A moment hierarchy for Cr₁₁Mn as a ring of 12

Sites 1…11 are Cr³⁺ (s = 3/2); site 12 is Mn²⁺ (s = 5/2). H = Σ J Sᵢ·Sⱼ over 12 bonds (model values, cm⁻¹):
J = 12 on 1–2, 2–3, 3–4, 4–5, 5–6, 6–7, 7–8, 8–9, 9–10, 10–11
J = 10 on 1–12, 11–12
It has 2.5×10⁷ states and 2 site symmetries. Enclose its ground-state energy E₀.

Bounds are rounded outwards (lower ones down, upper ones up). Gaps and percentages come from the printed bounds.

Luttinger–Tisza. As a matrix, J + diag(μ) ⪰ 0 for μ = 27.3 on {1,11}, 24 on {2…10} and 13.1 on {12}. Then H + ½Σ μSᵢ² is a sum of squares, and E₀ ≥ −½Σ μ s(s+1) = −½(2×27.3×3.75 + 9×24×3.75 + 13.1×8.75) ≥ −564.69. With s² instead, unentangled states have ⟨H⟩ ≥ −345.37.

Or split H into solvable pieces and their symmetry images, and add up the minima. S(A) sums the spins on the sites A:
  10 S₁·S(2,12) ≥ −10×(3/2)×(4 + 1) = −75; likewise S₁₁·S(10,12)
  2 S₂·S(1,3) ≥ −2×(3/2)×(3 + 1) = −12; likewise S₁₀·S(9,11)
  10 S₃·S(2,4) ≥ −10×(3/2)×(3 + 1) = −60; likewise S₉·S(8,10)
  2 S₄·S(3,5) ≥ −2×(3/2)×(3 + 1) = −12; likewise S₈·S(7,9)
  10 S₅·S(4,6) ≥ −10×(3/2)×(3 + 1) = −60; likewise S₇·S(6,8)
  2 S₆·S(5,7) ≥ −2×(3/2)×(3 + 1) = −12
Pairs in several pieces get their full J: 10 + 2 = 12 on 1–2, 2–3, 3–4, 4–5, 5–6 (and pairs equivalent by symmetry). So E₀ ≥ −2×75 − 2×12 − 2×60 − 2×12 − 2×60 − 12 = −450. Luttinger–Tisza's optimum would make 10 S₁·S(2,12) ≈ −95, below its minimum.

Matrix-product states of spin 1 keeping 10, 30 and 100 multiplets (2 s) certify E₀ ≤ −427.97, −428.61 and −428.62. From below, minimize ⟨H⟩ over moments that obey ⟨O†O⟩ ≥ 0 for O in a growing span of operators, and two commutator conditions that any ground state meets. Quadratics are Sᵢ·Sⱼ, Sᵢ×Sⱼ and the symmetric traceless tensors SᵢᵃSⱼᵇ (also with i = j). Gaps are relative to the best trial energy, −428.62:
  the identity and the 12 spins, which is Luttinger–Tisza with the best μ (36 moments, <0.1 s): E₀ ≥ −564.57, gap 32%
  + quadratics on the 12 bonds (226 moments, 0.1 s): E₀ ≥ −437.13, gap 2.0%
  + quadratics on 24 pairs within distance 2 (513 moments, 0.4 s): E₀ ≥ −434.50, gap 1.4%
  + quadratics on all 66 pairs (1167 moments, 4 s): E₀ ≥ −431.78, gap 0.74%
  + ⟨[H, Sᵢ·Sⱼ×Sₖ]⟩ = 0 (1167 moments, 4 s): E₀ ≥ −431.50, gap 0.67%
  + ⟨[O†, [H, O]]⟩ ≥ 0 (1167 moments, 13 s): E₀ ≥ −430.88, gap 0.53%
  + Sᵢ(Sⱼ·Sₖ) and Sᵢ·Sⱼ×Sₖ on connected sites (2029 moments, 18 s): E₀ ≥ −429.28, gap 0.15%
So −35.774 ≤ E₀/12 ≤ −35.718. Entanglement gains at least −345.37 + 428.62 = 83.25 cm⁻¹, and the enclosure's width, 0.66, is 0.79% of that.

The quadratics gain 132.79 in reaching −431.78. That bound falls to −439.33 (6% of the gain lost) without Sᵢ·Sⱼ, falls to −501.62 (53% of the gain lost) without Sᵢ×Sⱼ and falls to −431.86 (under 1% of the gain lost) without the tensors.

Uncertified mean ⟨Sᵢ·Sⱼ⟩ in the last relaxation (trial state in brackets), for 20 of the 66 pairs:
  distance 1: −2.69 (−2.69) on 2 pairs like 1–2, −4.56 (−4.56) on 2 pairs like 1–12, −2.88 (−2.88) on 2 pairs like 2–3, −2.82 (−2.81) on 2 pairs like 3–4, −2.85 (−2.85) on 2 pairs like 4–5, −2.84 (−2.83) on 2 pairs like 5–6
  distance 2: 1.88 (1.89) on 2 pairs like 1–3
  distance 3: −1.62 (−1.64) on 2 pairs like 1–4
  distance 4: 1.47 (1.49) on 2 pairs like 1–5
  distance 5: −1.39 (−1.42) on 2 pairs like 1–6
The pieces' gap of 5.0% arises as the trial state's unrounded correlations give 10 S₁·S(2,12) ≈ −72.5 against −75, 2 S₂·S(1,3) ≈ −11.13 against −12, 10 S₃·S(2,4) ≈ −56.9 against −60, 2 S₄·S(3,5) ≈ −11.32 against −12, 10 S₅·S(4,6) ≈ −56.8 against −60 and 2 S₆·S(5,7) ≈ −11.33 against −12.

With ⟨H⟩ at most the trial energy, quadratics and commutators certify that in any ground state ⟨Sᵢ·Sⱼ⟩, averaged over the 2 pairs like 1–2, is in [−2.83, −2.48], below the unentangled limit −2.25. Likewise 1.4 ≤ S(S+1) ≤ 3.4, so the total spin is 1. As no loop is frustrated, Lieb–Mattis agrees.